# Ruling out fractional charges with products of consecutive integers: 8 electrons in 6 orbitals of [HOO···CH₃···H]⁻ with C 1.65 Å from O5 and 1.76 Å from H8

The reacting complex [HOO···CH₃···H]⁻, with C 1.65 Å from O5 and 1.76 Å from H8, in a straight line. Bond lengths in Å: O5–O6 1.42. We keep 8 electrons in 6 atom-centred combinations of RHF/6-31G* orbitals, and freeze the other 20. They are 1 = p(C→O5), 2 = sp(O5→C), 3 = sp(O5→O6), 4 = sp(O6→O5), 5 = pz(O5), 6 = s(H8). Only h_pp and the Coulomb integrals (pp|qq) are kept, with the mean field of the other repulsion integrals included in h.

H = Σ h_pq E_pq + ½ Σ (pq|rs) (E_pq E_rs − δ_qr E_ps), where E_pq = a†_p↑ a_q↑ + a†_p↓ a_q↓. It is defined by these rounded integrals, in units of 5 millihartree, with h_pq = h_qp and (pq|rs) = (qp|rs) = (rs|pq). Any others are zero.
h11 = −474, h22 = −855, h33 = −833, h44 = −584, h55 = −770, h66 = −306
(11|11) = 135, (11|22) = 84, (11|33) = 67, (11|44) = 49, (11|55) = 67, (11|66) = 58, (22|22) = 192, (22|33) = 157, (22|44) = 80, (22|55) = 149, (22|66) = 35, (33|33) = 188, (33|44) = 100, (33|55) = 151, (33|66) = 31, (44|44) = 190, (44|55) = 80, (44|66) = 27, (55|55) = 156, (55|66) = 31, (66|66) = 120

Proved bounds with decimals are rounded down, and the gaps between bounds come from the printed numbers. Means, estimates and other approximate numbers below are rounded one at a time, so a list of them can miss its exact total in the last digit, and one that shows as zero may just be small. The bounds and gains that are used to compare choices come from unrounded coefficients, so a proof with rounded ones can differ from them. Choices that are combined are tuned again together, so their gains do not simply add.

With no hopping, H depends only on the occupations n_p, which are 0, 1 or 2 and add up to 8:
H = Σ h_pp n_p + ½ Σ (pp|pp) n_p (n_p − 1) + Σ_{p<q} (pp|qq) n_p n_q.
Its lowest value E belongs to the best way of assigning whole electrons to the atoms' orbitals. Finding that is hard in general, and a lower bound that is to stay tight as a real molecule's bonds are pulled apart has to solve a problem of this type. The aim is to prove which assignment is best without listing them all.

## Letting the occupations be any real numbers

Eliminate n6 with the total, and complete the square in each of the others. The weights are all positive, and the constant that is left gives E ≥ −2835.05. All the squares vanish when every orbital has the same potential, as in electronegativity equalization, which happens at
n ≈ (0.63, 2.07, 1.13, 1.36, 1.32, 1.49).

## A good assignment

Rounding these so as to keep their total gives the occupations 121112, with the energy −2783. Now try moving one electron at a time.
From 121112, the best moves change the energy by −11 for 1 → 3, −16 for 1 → 5, −13 for 6 → 3 and −18 for 6 → 5. Take 6 → 5.
From 121121, the best moves change the energy by 2 for 1 → 6, 5 for 5 → 3, 9 for 5 → 4 and 18 for 5 → 6. None of them lowers it, so E ≤ −2801.

## Using that they are integers

Any sum q of occupations, with signs, is an integer, so (q − k)(q − k − 1) ≥ 0 for every integer k. Products of any two of the n_p and 2 − n_p are nonnegative too. We may subtract positive multiples of these from H, so long as its quadratic part stays positive, and complete the squares again. A product can help only if it is negative where the bound is now reached. And if the proof is to be exact, the product must be zero for the best assignment.

So in each round we use the unrounded occupations to evaluate (q − k)(q − k − 1) for every short sum q, with the k that makes it lowest, and every product of two of the n_p and 2 − n_p. Each table below has up to ten of the negative ones, picked to favour those that are short, strongly negative, and zero for our assignment. Rounding their tuned multiples can make the quadratic part negative, so we try five choices of safety margin and number of decimals, and keep the first whose bound rounds up to the highest integer.

## Round 1

With sums of up to four occupations, there are 302 products to choose from.

| product | its value there | gain, if it alone is added (computed) |
| --- | --- | --- |
| (n4 − 1)(n4 − 2) | −0.23 | 9.2 |
| (n5 − 1)(n5 − 2) | −0.22 | 1.4 |
| (n6 − 1)(n6 − 2) | −0.25 | 14.7 |
| n1 (n1 − 1) | −0.23 | 5.9 |
| (n2 + n4 − 3)(n2 + n4 − 4) | −0.24 | 2.7 |
| (n2 + n5 − 3)(n2 + n5 − 4) | −0.24 | 2.3 |
| (n2 + n6 − 3)(n2 + n6 − 4) | −0.25 | 2.9 |
| (n3 + n4 − 2)(n3 + n4 − 3) | −0.25 | 4.5 |
| (n3 + n5 − 2)(n3 + n5 − 3) | −0.25 | 3.7 |
| (n3 + n6 − 2)(n3 + n6 − 3) | −0.23 | 1.9 |

Each of these is zero for 121121.

Tuning all the multiples together, and leaving out those that add little, subtract
42(n4 − 1)(n4 − 2) + 5(n5 − 1)(n5 − 2) + 50(n6 − 1)(n6 − 2) + 13 n1 (n1 − 1) + 4(n2 + n5 − 3)(n2 + n5 − 4) + 9(n3 + n4 − 2)(n3 + n4 − 3) + 10(n3 + n5 − 2)(n3 + n5 − 3)
Completing the squares exactly then gives E ≥ −2805.18.

## Round 2

With the best multiples the quadratic part becomes flat in some directions, so the bound is now reached on a whole line or plane, and what matters is a product's mean over a distribution there. The distribution that the products so far can't rule out has means and variances of about
(0.81, 1.80, 1.41, 1.03, 1.48, 1.46) and (0.16, 0.06, 0.10, 0.03, 0.25, 0.25).

| product | its mean there | gain, if it alone is added (computed) |
| --- | --- | --- |
| (n2 − 1)(n2 − 2) | −0.09 | 0.1 |
| (n3 − 1)(n3 − 2) | −0.14 | 0.4 |
| (n1 + n2 − 2)(n1 + n2 − 3) | −0.20 | 0.5 |
| (n1 + n6 − 2)(n1 + n6 − 3) | −0.19 | 2.7 |
| (n2 − n6)(n2 − n6 − 1) | −0.14 | 0.2 |
| (n3 − n4)(n3 − n4 − 1) | −0.21 | 0.3 |
| (n1 + n2 − n4 − 1)(n1 + n2 − n4 − 2) | −0.24 | 1.5 |
| (n1 + n4 + n6 − 3)(n1 + n4 + n6 − 4) | −0.19 | 3.4 |
| (n1 + n6 − n2)(n1 + n6 − n2 − 1) | −0.23 | 0.6 |
| (n2 + n3 + n5 − 4)(n2 + n3 + n5 − 5) | −0.19 | 3.4 |

Each of these is zero for 121121.

Tuning all the multiples together, and leaving out those that add little, subtract in all
20(n4 − 1)(n4 − 2) + 46(n6 − 1)(n6 − 2) + 16 n1 (n1 − 1) + 15(n3 + n4 − 2)(n3 + n4 − 3) + 9(n3 + n5 − 2)(n3 + n5 − 3) + 6(n1 + n2 − n4 − 1)(n1 + n2 − n4 − 2) + 33(n2 + n3 + n5 − 4)(n2 + n3 + n5 − 5)
Completing the squares exactly then gives E ≥ −2801.57.

## Result

Every assignment has an integer energy, so the bound can be rounded up. That proves that E = −2801 exactly for this Hamiltonian, and that no assignment is better than 121121. Letting the occupations be any real numbers made the first bound too low by about 170 millihartree.

# The same method for H₁₀⁻ on a cubic lattice with spacing 0.75 Å

H₁₀⁻, on the sites (0,0,0), (0,1,0), (0,2,0), (0,3,0), (0,3,1), (0,4,0), (1,0,0), (1,0,1), (1,2,0), (1,2,1) of a cubic lattice with spacing 0.75 Å. We keep all 11 electrons, in 10 atom-centred combinations of ROHF/6-31G orbitals of the quartet. They are 1 = s(H1), 2 = s(H2), 3 = s(H3), 4 = s(H4), 5 = s(H5), 6 = s(H6), 7 = s(H7), 8 = s(H8), 9 = s(H9), 10 = s(H10). Only h_pp and the Coulomb integrals (pp|qq) are kept, with the mean field of the other repulsion integrals included in h.

H = Σ h_pq E_pq + ½ Σ (pq|rs) (E_pq E_rs − δ_qr E_ps), where E_pq = a†_p↑ a_q↑ + a†_p↓ a_q↓. It is defined by these rounded integrals, in millihartree, with h_pq = h_qp and (pq|rs) = (qp|rs) = (rs|pq). Any others are zero.
h1,1 = −3235, h2,2 = −3810, h3,3 = −4009, h4,4 = −3754, h5,5 = −3383, h6,6 = −2723, h7,7 = −3287, h8,8 = −3082, h9,9 = −3805, h10,10 = −3563
(1,1|1,1) = 861, (1,1|2,2) = 530, (1,1|3,3) = 315, (1,1|4,4) = 222, (1,1|5,5) = 205, (1,1|6,6) = 161, (1,1|7,7) = 456, (1,1|8,8) = 375, (1,1|9,9) = 277, (1,1|10,10) = 255, (2,2|2,2) = 922, (2,2|3,3) = 562, (2,2|4,4) = 331, (2,2|5,5) = 280, (2,2|6,6) = 209, (2,2|7,7) = 406, (2,2|8,8) = 342, (2,2|9,9) = 408, (2,2|10,10) = 350, (3,3|3,3) = 992, (3,3|4,4) = 575, (3,3|5,5) = 403, (3,3|6,6) = 296, (3,3|7,7) = 285, (3,3|8,8) = 259, (3,3|9,9) = 502, (3,3|10,10) = 402, (4,4|4,4) = 1006, (4,4|5,5) = 487, (4,4|6,6) = 465, (4,4|7,7) = 216, (4,4|8,8) = 201, (4,4|9,9) = 417, (4,4|10,10) = 346, (5,5|5,5) = 715, (5,5|6,6) = 361, (5,5|7,7) = 198, (5,5|8,8) = 210, (5,5|9,9) = 323, (5,5|10,10) = 399, (6,6|6,6) = 634, (6,6|7,7) = 163, (6,6|8,8) = 153, (6,6|9,9) = 266, (6,6|10,10) = 244, (7,7|7,7) = 679, (7,7|8,8) = 417, (7,7|9,9) = 332, (7,7|10,10) = 283, (8,8|8,8) = 613, (8,8|9,9) = 278, (8,8|10,10) = 326, (9,9|9,9) = 769, (9,9|10,10) = 457, (10,10|10,10) = 763

With no hopping, H depends only on the occupations n_p, which are 0, 1 or 2 and add up to 11:
H = Σ h_pp n_p + ½ Σ (pp|pp) n_p (n_p − 1) + Σ_{p<q} (pp|qq) n_p n_q.
Its lowest value E belongs to the best way of assigning whole electrons to the atoms' orbitals.

## Letting the occupations be any real numbers

Eliminate n10 with the total, and complete the square in each of the others. The weights are all positive, and the constant that is left gives E ≥ −19767.2. All the squares vanish when every orbital has the same potential, as in electronegativity equalization, which happens at
n ≈ (0.90, 0.78, 0.78, 0.83, 1.39, 1.25, 1.32, 1.48, 1.34, 0.94).

## A good assignment

Rounding these so as to keep their total gives the occupations 1111111211, with the energy −19611. Now try moving one electron at a time.
From 1111111211, the best moves change the energy by 106 for 8 → 5, 137 for 8 → 6, 56 for 8 → 7 and 132 for 8 → 9. None of them lowers it, so E ≤ −19611.

## Round 1

With sums of up to four occupations, there are 2450 products to choose from.

| product | its value there | gain, if it alone is added (computed) |
| --- | --- | --- |
| (n5 − 1)(n5 − 2) | −0.24 | 28 |
| (n6 − 1)(n6 − 2) | −0.19 | 13 |
| (n7 − 1)(n7 − 2) | −0.22 | 16 |
| (n8 − 1)(n8 − 2) | −0.25 | 37 |
| (n9 − 1)(n9 − 2) | −0.22 | 21 |
| n2 (n2 − 1) | −0.17 | 10 |
| n3 (n3 − 1) | −0.17 | 11 |
| n4 (n4 − 1) | −0.14 | 7 |
| (n2 + n3 − 1)(n2 + n3 − 2) | −0.25 | 34 |
| (n6 + n7 − 2)(n6 + n7 − 3) | −0.25 | 18 |

Each of these is zero for 1111111211.

Tuning all the multiples together, and leaving out those that add little, subtract
149.1(n5 − 1)(n5 − 2) + 134.8(n6 − 1)(n6 − 2) + 59.9(n7 − 1)(n7 − 2) + 131.2(n8 − 1)(n8 − 2) + 112.2(n9 − 1)(n9 − 2) + 119.3 n2 (n2 − 1) + 109 n3 (n3 − 1)
Completing the squares exactly then gives E ≥ −19627.8.

## Round 2

With the best multiples the quadratic part becomes flat in some directions, so the bound is now reached on a whole line or plane, and what matters is a product's mean over a distribution there. The distribution that the products so far can't rule out has means and variances of about
(0.80, 1.00, 0.99, 0.96, 1.14, 1.08, 1.00, 2.00, 1.01, 1.02) and (0.00, 0.00, 0.01, 0.00, 0.12, 0.08, 0.00, 0.00, 0.01, 0.01).

| product | its mean there | gain, if it alone is added (computed) |
| --- | --- | --- |
| n1 (n1 − 1) | −0.16 | 10 |
| (n1 + n2 − 1)(n1 + n2 − 2) | −0.16 | 10 |
| (n1 + n3 − 1)(n1 + n3 − 2) | −0.15 | 5 |
| (n1 + n4 − 1)(n1 + n4 − 2) | −0.18 | 8 |
| (n1 + n7 − 1)(n1 + n7 − 2) | −0.15 | 1 |
| (n1 + n8 − 2)(n1 + n8 − 3) | −0.16 | 4 |
| (n1 + n9 − 1)(n1 + n9 − 2) | −0.14 | 3 |
| (n1 − n10 + 1)(n1 − n10) | −0.16 | 4 |
| (n1 − n7 + 1)(n1 − n7) | −0.16 | 5 |
| (n5 + n6 − 2)(n5 + n6 − 3) | −0.17 | 4 |

Each of these is zero for 1111111211.

Tuning all the multiples together, and leaving out those that add little, subtract in all
139(n5 − 1)(n5 − 2) + 123(n6 − 1)(n6 − 2) + 30(n7 − 1)(n7 − 2) + 144(n8 − 1)(n8 − 2) + 123(n9 − 1)(n9 − 2) + 157 n2 (n2 − 1) + 107 n3 (n3 − 1) + 72 n1 (n1 − 1) + 36(n1 − n10 + 1)(n1 − n10) + 44(n5 + n6 − 2)(n5 + n6 − 3)
Completing the squares exactly then gives E ≥ −19612.8.

## Round 3

With the best multiples the quadratic part becomes flat in some directions, so the bound is now reached on a whole line or plane, and what matters is a product's mean over a distribution there. The distribution that the products so far can't rule out has means and variances of about
(1.00, 0.98, 0.99, 1.04, 1.01, 1.00, 1.02, 1.94, 1.00, 1.01) and (0.00, 0.02, 0.01, 0.00, 0.01, 0.00, 0.02, 0.06, 0.00, 0.00).

| product | its mean there | gain, if it alone is added (computed) |
| --- | --- | --- |
| (n4 − 1)(n4 − 2) | −0.04 | 0 |
| (n2 + n8 − 2)(n2 + n8 − 3) | −0.06 | 0 |
| (n4 + n10 − 2)(n4 + n10 − 3) | −0.05 | 0 |
| (n4 + n5 − 2)(n4 + n5 − 3) | −0.05 | 1 |
| (n4 + n7 − 2)(n4 + n7 − 3) | −0.04 | 1 |
| (n2 + n8 − n4 − 1)(n2 + n8 − n4 − 2) | −0.10 | 0 |
| (n2 + n5 + n8 − n4 − 2)(n2 + n5 + n8 − n4 − 3) | −0.09 | 0 |
| (n2 + n6 + n8 − n4 − 2)(n2 + n6 + n8 − n4 − 3) | −0.10 | 0 |
| (n2 + n8 − n3 − n4)(n2 + n8 − n3 − n4 − 1) | −0.10 | 0 |
| (n2 + n8 − n4 − n9)(n2 + n8 − n4 − n9 − 1) | −0.10 | 0 |

Each of these is zero for 1111111211.

Tuning all the multiples together, and leaving out those that add little, subtract in all
95(n5 − 1)(n5 − 2) + 113(n6 − 1)(n6 − 2) + 29(n7 − 1)(n7 − 2) + 139(n8 − 1)(n8 − 2) + 133(n9 − 1)(n9 − 2) + 152 n2 (n2 − 1) + 93 n3 (n3 − 1) + 68 n1 (n1 − 1) + 43(n1 − n10 + 1)(n1 − n10) + 73(n5 + n6 − 2)(n5 + n6 − 3) + 36(n4 + n5 − 2)(n4 + n5 − 3) + 4(n2 + n5 + n8 − n4 − 2)(n2 + n5 + n8 − n4 − 3)
Completing the squares exactly then gives E ≥ −19611.7.

## Result

Every assignment has an integer energy, so the bound can be rounded up. That proves that E = −19611 exactly for this Hamiltonian, and that no assignment is better than 1111111211. Letting the occupations be any real numbers made the first bound too low by about 156 millihartree.

# The same method for H₁₀⁻ on a cubic lattice with spacing 0.95 Å

H₁₀⁻, on the sites (0,0,0), (0,1,0), (0,2,0), (0,3,0), (0,3,1), (0,4,0), (1,0,0), (1,0,1), (1,2,0), (1,2,1) of a cubic lattice with spacing 0.95 Å. We keep all 11 electrons, in 10 atom-centred combinations of ROHF/6-31G orbitals of the quartet. They are 1 = s(H1), 2 = s(H2), 3 = s(H3), 4 = s(H4), 5 = s(H5), 6 = s(H6), 7 = s(H7), 8 = s(H8), 9 = s(H9), 10 = s(H10). Only h_pp and the Coulomb integrals (pp|qq) are kept, with the mean field of the other repulsion integrals included in h.

H = Σ h_pq E_pq + ½ Σ (pq|rs) (E_pq E_rs − δ_qr E_ps), where E_pq = a†_p↑ a_q↑ + a†_p↓ a_q↓. It is defined by these rounded integrals, in millihartree, with h_pq = h_qp and (pq|rs) = (qp|rs) = (rs|pq). Any others are zero.
h1,1 = −2850, h2,2 = −3330, h3,3 = −3513, h4,4 = −3268, h5,5 = −2967, h6,6 = −2447, h7,7 = −2877, h8,8 = −2701, h9,9 = −3317, h10,10 = −3113
(1,1|1,1) = 805, (1,1|2,2) = 454, (1,1|3,3) = 260, (1,1|4,4) = 180, (1,1|5,5) = 167, (1,1|6,6) = 131, (1,1|7,7) = 413, (1,1|8,8) = 325, (1,1|9,9) = 229, (1,1|10,10) = 210, (2,2|2,2) = 811, (2,2|3,3) = 474, (2,2|4,4) = 271, (2,2|5,5) = 234, (2,2|6,6) = 174, (2,2|7,7) = 345, (2,2|8,8) = 290, (2,2|9,9) = 344, (2,2|10,10) = 292, (3,3|3,3) = 886, (3,3|4,4) = 486, (3,3|5,5) = 344, (3,3|6,6) = 254, (3,3|7,7) = 235, (3,3|8,8) = 214, (3,3|9,9) = 431, (3,3|10,10) = 337, (4,4|4,4) = 899, (4,4|5,5) = 423, (4,4|6,6) = 423, (4,4|7,7) = 175, (4,4|8,8) = 164, (4,4|9,9) = 352, (4,4|10,10) = 289, (5,5|5,5) = 692, (5,5|6,6) = 320, (5,5|7,7) = 162, (5,5|8,8) = 173, (5,5|9,9) = 276, (5,5|10,10) = 348, (6,6|6,6) = 647, (6,6|7,7) = 132, (6,6|8,8) = 126, (6,6|9,9) = 224, (6,6|10,10) = 206, (7,7|7,7) = 693, (7,7|8,8) = 382, (7,7|9,9) = 277, (7,7|10,10) = 235, (8,8|8,8) = 614, (8,8|9,9) = 234, (8,8|10,10) = 275, (9,9|9,9) = 740, (9,9|10,10) = 406, (10,10|10,10) = 709

With no hopping, H depends only on the occupations n_p, which are 0, 1 or 2 and add up to 11:
H = Σ h_pp n_p + ½ Σ (pp|pp) n_p (n_p − 1) + Σ_{p<q} (pp|qq) n_p n_q.
Its lowest value E belongs to the best way of assigning whole electrons to the atoms' orbitals.

## Letting the occupations be any real numbers

Eliminate n10 with the total, and complete the square in each of the others. The weights are all positive, and the constant that is left gives E ≥ −17722.0. All the squares vanish when every orbital has the same potential, as in electronegativity equalization, which happens at
n ≈ (0.99, 0.90, 0.90, 0.86, 1.27, 1.26, 1.17, 1.37, 1.22, 1.05).

## A good assignment

Rounding these so as to keep their total gives the occupations 1111111211, with the energy −17591. Now try moving one electron at a time.
From 1111111211, the best moves change the energy by 76 for 8 → 5, 94 for 8 → 6, 76 for 8 → 7 and 98 for 8 → 10. None of them lowers it, so E ≤ −17591.

## Round 1

With sums of up to four occupations, there are 2450 products to choose from.

| product | its value there | gain, if it alone is added (computed) |
| --- | --- | --- |
| (n5 − 1)(n5 − 2) | −0.20 | 15 |
| (n6 − 1)(n6 − 2) | −0.19 | 16 |
| (n7 − 1)(n7 − 2) | −0.14 | 5 |
| (n8 − 1)(n8 − 2) | −0.23 | 25 |
| (n9 − 1)(n9 − 2) | −0.17 | 10 |
| (n5 + n6 − 2)(n5 + n6 − 3) | −0.25 | 32 |
| (n5 + n7 − 2)(n5 + n7 − 3) | −0.25 | 19 |
| (n5 + n9 − 2)(n5 + n9 − 3) | −0.25 | 25 |
| (n6 + n9 − 2)(n6 + n9 − 3) | −0.25 | 28 |
| (n7 + n8 − 2)(n7 + n8 − 3) | −0.25 | 35 |

Each of these is zero for 1111111211.

Tuning all the multiples together, and leaving out those that add little, subtract
137(n5 − 1)(n5 − 2) + 149(n6 − 1)(n6 − 2) + 73(n7 − 1)(n7 − 2) + 139(n8 − 1)(n8 − 2) + 95(n9 − 1)(n9 − 2) + 80(n7 + n8 − 2)(n7 + n8 − 3)
Completing the squares exactly then gives E ≥ −17604.5.

## Round 2

With the best multiples, the squares now vanish at n ≈ (0.92, 0.90, 0.97, 1.09, 1.00, 1.00, 1.00, 2.00, 1.00, 1.12).

| product | its value there | gain, if it alone is added (computed) |
| --- | --- | --- |
| (n10 − 1)(n10 − 2) | −0.11 | 4 |
| (n4 − 1)(n4 − 2) | −0.08 | 2 |
| n1 (n1 − 1) | −0.07 | 0 |
| n2 (n2 − 1) | −0.09 | 2 |
| (n1 + n2 − 1)(n1 + n2 − 2) | −0.15 | 1 |
| (n1 − n10 + 1)(n1 − n10) | −0.16 | 5 |
| (n2 − n10 + 1)(n2 − n10) | −0.17 | 5 |
| (n2 − n4 + 1)(n2 − n4) | −0.16 | 3 |
| (n4 + n10 − 2)(n4 + n10 − 3) | −0.17 | 6 |
| (n1 + n2 − n10)(n1 + n2 − n10 − 1) | −0.21 | 7 |

Each of these is zero for 1111111211.

Tuning all the multiples together, and leaving out those that add little, subtract in all
155.9(n5 − 1)(n5 − 2) + 161.8(n6 − 1)(n6 − 2) + 68.7(n7 − 1)(n7 − 2) + 134.1(n8 − 1)(n8 − 2) + 118.3(n9 − 1)(n9 − 2) + 81.8(n7 + n8 − 2)(n7 + n8 − 3) + 15.3(n4 − 1)(n4 − 2) + 23.3(n4 + n10 − 2)(n4 + n10 − 3) + 37.7(n1 + n2 − n10)(n1 + n2 − n10 − 1)
Completing the squares exactly then gives E ≥ −17593.8.

## Round 3

With the best multiples the quadratic part becomes flat in some directions, so the bound is now reached on a whole line or plane, and what matters is a product's mean over a distribution there. The distribution that the products so far can't rule out has means and variances of about
(1.01, 0.98, 0.99, 1.00, 1.08, 1.06, 1.00, 1.84, 1.01, 1.03) and (0.01, 0.00, 0.00, 0.00, 0.08, 0.06, 0.00, 0.13, 0.01, 0.03).

| product | its mean there | gain, if it alone is added (computed) |
| --- | --- | --- |
| (n5 + n10 − 2)(n5 + n10 − 3) | −0.08 | 1 |
| (n5 + n6 − 2)(n5 + n6 − 3) | −0.11 | 1 |
| (n1 + n2 + n8 − 3)(n1 + n2 + n8 − 4) | −0.10 | 2 |
| (n2 − n5 − n6 + 2)(n2 − n5 − n6 + 1) | −0.13 | 2 |
| (n3 + n5 + n6 − 3)(n3 + n5 + n6 − 4) | −0.10 | 1 |
| (n4 + n5 + n6 − 3)(n4 + n5 + n6 − 4) | −0.12 | 2 |
| (n5 + n6 + n10 − 3)(n5 + n6 + n10 − 4) | −0.10 | 1 |
| (n5 + n6 + n7 − 3)(n5 + n6 + n7 − 4) | −0.11 | 1 |
| (n5 + n6 − n9 − 1)(n5 + n6 − n9 − 2) | −0.11 | 1 |
| (n1 + n8 + n9 − n5 − 2)(n1 + n8 + n9 − n5 − 3) | −0.14 | 0 |

Each of these is zero for 1111111211.

Tuning all the multiples together, and leaving out those that add little, subtract in all
130(n5 − 1)(n5 − 2) + 136(n6 − 1)(n6 − 2) + 40(n7 − 1)(n7 − 2) + 135(n8 − 1)(n8 − 2) + 119(n9 − 1)(n9 − 2) + 67(n7 + n8 − 2)(n7 + n8 − 3) + 20(n4 + n10 − 2)(n4 + n10 − 3) + 45(n1 + n2 − n10)(n1 + n2 − n10 − 1) + 20(n1 + n2 + n8 − 3)(n1 + n2 + n8 − 4) + 51(n4 + n5 + n6 − 3)(n4 + n5 + n6 − 4)
Completing the squares exactly then gives E ≥ −17591.5.

## Result

Every assignment has an integer energy, so the bound can be rounded up. That proves that E = −17591 exactly for this Hamiltonian, and that no assignment is better than 1111111211. Letting the occupations be any real numbers made the first bound too low by about 131 millihartree.